Zero-point energy of singlet HPbCl with the exact kinetic energy

In singlet HPbCl, let ρ₁ and ρ₂ be the vectors from the central Pb to H and Cl, in units of 1.863 and 2.494 Å, and θ the angle between them. Put uᵢ = 1/|ρᵢ|, zᵢ = 1 − uᵢ and d = cos θ + 0.069. With the commonest isotopes and the centre of mass removed, in cm⁻¹,

H = −4.819∇₁² − 0.0775∇₂² − (0.1528∇₁ + 0.1142∇₂)² + V₁ + V₂ + (4.819u₁² + 0.0775u₂²)(2880d² + 600d³) + W,
V₁ = 129000z₁² − 36000z₁³ + 10000z₁⁶,
V₂ = 251000z₂² − 488000z₂³ + 60000000z₂⁶,
W = 9100z₁z₂ + 7000z₁u₁d − 2900z₂u₁d.

The potential was fitted to B3LYP/def2-TZVPP gradients near equilibrium, except for the sixth powers, which were added to keep each Vᵢ above most of its quadratic term. The rounded numbers define H. Bound the lowest of its levels E₀ ≤ E₁ ≤ … with zero angular momentum. All claims are about this model, not about experiment.

Bounds, including any figure marked "at least", are rounded outwards (lower ones down, upper ones up), and the coefficients of inequalities in the safe direction. Gaps and percentages come from the printed bounds.

Three steps lead to a solvable operator below H. The term with the sum of gradients is the central Pb atom's kinetic energy, which is nonnegative and is dropped. By Sturm's theorem V₁ ≥ 102000z₁² and V₂ ≥ 204000z₂². And completing squares, 9100z₁z₂ ≥ −1360z₁² − 15300z₂², 7000z₁u₁d ≥ −8210z₁² − 310·4.819u₁²d² and −2900z₂u₁d ≥ −1410z₂² − 310·4.819u₁²d²; the bend on the other bond is lowered by the same 620d², to match.

At zero angular momentum ψ depends only on the lengths ρᵢ and on c = cos θ, and on ρ₁ρ₂ψ each −∇ᵢ² acts as −∂²/∂ρᵢ² + uᵢ²L², with L² = −∂_c(1 − c²)∂_c. What is left therefore separates, since both bonds see the same angular operator L² + 2260d² + 600d³. Its lowest levels λ are at least 46.61 and 140.11, as found in Legendre polynomials with the potential among high degrees replaced by its minimum.

Each bond is then a Kratzer problem k(−∂²/∂ρ² + λu²) + Dz², with levels D(1 − g/n²) for g = D/k and n = v + ½ + √(g + λ + ¼), v = 0, 1, …. For Pb–H, k = 4.819 and D = 102000 − 1360 − 8210 = 92430, so g ≈ 19180.3 and the lowest has n − √g ≈ 0.669075 and an energy of at least 886.64. For Pb–Cl, k = 0.0775 and D = 204000 − 15300 − 1410 = 187290, so g ≈ 2416650 and the lowest has n − √g ≈ 0.515072 and an energy of at least 124.04. Adding the two bonds' energies at the same λ, for quanta (v₁, v₂, angular), gives E₀ ≥ 1010.68 from (0, 0, 0), E₁ ≥ 1251.17 from (0, 1, 0), E₂ ≥ 1459.35 from (0, 0, 1) and E₃ ≥ 1491.19 from (0, 2, 0) (100 ms).

That bound on E₀ is 182 under the best upper bound below, or 15% of E₀. In the best trial state below (uncertified), the central atom's kinetic energy accounts for 14 of it, the lowered stretching curves for 96 and the cross terms for 61; the other 11 is gained by relaxing the state.

Temple's inequality needs a bound on E₁ above E₀ ≈ 1192.4, and 1251.17 leaves a margin of only 59. Call the separable operator H₀. The levels of H₀ + t(H − H₀) rise with t, so a lower bound at one t holds at all larger t, and for H. If at some t a level's Ritz value is under the known bound on the next, Lehmann's method bounds that level and all lower ones from below. Starting from the separable state (0, 0, 1), with 520 functions (31 s):

t | known | Ritz value of the level beneath, at this t | new bounds
0.8 | E₂ ≥ 1459.35 | 1445.3 | E₁ ≥ 1445.2

Now take ρ₁^163.5 exp(−163ρ₁) ρ₂^1666.5 exp(−1665ρ₂) (1 − cos θ)^28(1 + cos θ)^25 times a polynomial in ρ₁, ρ₂ and cos θ. All integrals are rational multiples of its norm (4.1 s). The Ritz energy ε is an upper bound, and with E₁ ≥ 1445.2 and the variance σ², Temple's lower bound is ε − σ²/(1445.2 − ε), provided that the denominator is positive.

degree | functions | ε | σ² | Temple's bound | gap/E₀
0 | 1 | 1199 | 3846 | 1182 | 1.4%
2 | 10 | 1192.7 | 548.3 | 1190.4 | 0.19%
4 | 35 | 1192.385 | 18.84 | 1192.310 | 0.0063%
6 | 84 | 1192.3776 | 1.683 | 1192.3708 | 0.00057%
8 | 165 | 1192.37704 | 0.1620 | 1192.37639 | 5.5×10⁻⁵%
10 | 286 | 1192.37701 | 0.01955 | 1192.37692 | 7.5×10⁻⁶%

So 1192.37692 ≤ E₀ ≤ 1192.37701 for singlet HPbCl. The harmonic frequencies of this H are 1581.6, 524.2 and 301.3, and half their sum, 1203.55, is too high by at least 11. The best state has ⟨z₁⟩ = 0.00943, ⟨z₂⟩ = 0.00130 and ⟨d⟩ = −0.0054, uncertified.

Gaps and ratios use the printed bounds unless stated. Intermediate decimals and uncertified values are each rounded from full precision, but the half sum and the gain from relaxing use the printed ones. The final lower bound is the row of degree 10.